Lower bounds from smaller clusters, for an exciton on a neutral double donor with hole mass 1 and electron mass 1.25

Five point charges move in continuous three-dimensional space, with H = Σ pᵢ²/2mᵢ + Σᵢ<ⱼ qᵢqⱼ/rᵢⱼ and ħ = 1. Particles 1 to 5 have charges +2, −1, −1, −1, +1 and masses ∞, 1.25, 1.25, 1.25, 1. E is the bottom of the spectrum. No exclusion principle is imposed, as if identical particles were bosons or all had different internal states. Labels such as 12 name groups of particles. Bound E by splitting H.

Bounds are rounded outwards (lower ones down, upper ones up). Gaps, and percentages of them, come from the printed numbers.

If H is split into pieces, E is at least the sum of their ground energies. An attraction −g/r with kinetic energy νk²/2, where the momentum k is conjugate to the separation, has the ground energy −g²/(2ν). An isolated pair has ν = 1/mᵢ + 1/mⱼ:
attracting pairs | g | ν | energy alone
12, 13, 14 | 2 | 0.8 | −2.5
25, 35, 45 | 1 | 1.8 | −5/18

Drop the repulsions (15, 23, 24, 34) and divide each particle's kinetic energy equally among its attractions. Rounded down, the pairs get ν₁₂ = ν₁₃ = ν₁₄ = 0.4; ν₂₅ = ν₃₅ = ν₄₅ = 11/15, so E ≥ −½[3 × 4/0.4 + 3 × 1/(11/15)] ≥ −17.046. Better, particle 2 gives 0.94 to 12 and 0.06 to 25; 3 gives 0.94 to 13 and 0.06 to 35; 4 gives 0.94 to 14 and 0.06 to 45; 5 gives 1/3 to 25, 1/3 to 35 and 1/3 to 45. Then ν₁₂ = ν₁₃ = ν₁₄ = 0.752; ν₂₅ = ν₃₅ = ν₄₅ = 0.3813, and E ≥ −½[3 × 4/0.752 + 3 × 1/0.3813] ≥ −11.913.

Any combination Σcₙpₙ with cⱼ − cᵢ = 1 (and c₁ = 0) is conjugate to the separation of i and j. A semidefinite program picks
k₁₂ = p₂ + 0.009p₃ + 0.009p₄ + 0.128p₅, ν₁₂ = 0.741
k₁₃ = 0.009p₂ + p₃ + 0.009p₄ + 0.128p₅, ν₁₃ = 0.741
k₁₄ = 0.009p₂ + 0.009p₃ + p₄ + 0.128p₅, ν₁₄ = 0.741
k₂₅ = −0.292p₂ + 0.04p₃ + 0.04p₄ + 0.708p₅, ν₂₅ = 0.64
k₃₅ = 0.04p₂ − 0.292p₃ + 0.04p₄ + 0.708p₅, ν₃₅ = 0.64
k₄₅ = 0.04p₂ + 0.04p₃ − 0.292p₄ + 0.708p₅, ν₄₅ = 0.64
To three decimals, Σνk² is 0.798p₂² + 0.798p₃² + 0.798p₄² + 0.999p₅² − 0.001p₂·p₃ − 0.001p₂·p₄ + 0.001p₂·p₅ − 0.001p₃·p₄ + 0.001p₃·p₅ + 0.001p₄·p₅, and twice the kinetic energy is 0.8p₂² + 0.8p₃² + 0.8p₄² + p₅². Unrounded, the latter minus the former is positive semidefinite. So E ≥ −½[3 × 4/0.741 + 3 × 1/0.64] ≥ −10.441.

A triple can also keep part of a repulsion. Each takes a positive part of the kinetic form, which fixes its three ν (rounded here, with their shares of the isolated values; the rest of each is spent in triples that lack that pair). Its energy is at least inf (hφ)/φ for its Hamiltonian h and any φ > 0 (Barta). Here log φ is a polynomial of 255 terms in compactified distances, and Bernstein expansions verify the infimum. With optimized shares:
123 (and likewise 124, 134): potential −0.81/r₁₂ − 0.81/r₁₃ + 0.88/r₂₃, with ν₁₂ = 0.3045 (38%), ν₁₃ = 0.3045 (38%), ν₂₃ = 0.5203 (33%). Its pair 12 alone would have −1.077, and the triple is above −1.0895.
125 (and likewise 135, 145): potential −0.38/r₁₂ − 0.74/r₂₅ + (2/3)/r₁₅, with ν₁₂ = 0.1868 (23%), ν₂₅ = 0.6534 (36%), ν₁₅ = 0.1564 (16%). Its pair 25 alone would have −0.4190, and the triple is above −0.4242.
235 (and likewise 245, 345): potential −0.13/r₂₅ − 0.13/r₃₅ + 0.12/r₂₃, with ν₂₅ = 0.1668 (9.3%), ν₃₅ = 0.1668 (9.3%), ν₂₃ < 0.0001. Its pair 25 alone would have −0.0507, and the triple is above −0.0653.
So E ≥ −3 × 1.0895 − 3 × 0.4242 − 3 × 0.0653 ≥ −4.737.

From above, 300 correlated Gaussians give E ≤ −4.126, in ball arithmetic. Relative to that energy:
pieces | E ≥ | gap | seconds
pairs, equal shares | −17.046 | 313% | –
pairs, tuned shares | −11.913 | 189% | –
pairs, mixed momenta | −10.441 | 153% | 0.02
triples | −4.737 | 15% | 71
Thus −4.737 ≤ E ≤ −4.126, from the row for triples. Triples close 90% of the gap that pairs leave.

The rest is uncertified. The triples' own trial energies add up to −4.683, so up to about 8.8% of their gap comes from bounding them, and the rest from the splitting. With the repulsions dropped, the best triples would give about −10.2. In the Gaussian state the repulsion is 1.01 (15) and 2.75 (23, 24, 34), or 60% of the pairs' gap of 6.315. Each triple's mean in that state exceeds its bound. The last column is the loss, relative to |E|, of the best splitting without that triple and its copies.
triple | mean | excess, over all copies | loss without it
123 (×3) | −1.0165 | 0.2190 | 71%
125 (×3) | −0.3642 | 0.1800 | 38%
235 (×3) | 0.0052 | 0.2115 | 4.5%

The relaxations' optimal ⟨1/r⟩, beside the Gaussian state's:
pairs | coupling | pairs' optimum | triples' optimum | Gaussians
12, 13, 14 | −2 | 2.70 | 1.5 | 1.74
15 | +2 | dropped | 0.38 | 0.506
23, 24, 34 | +1 | dropped | 0.40 | 0.915
25, 35, 45 | −1 | 1.56 | 0.67 | 0.522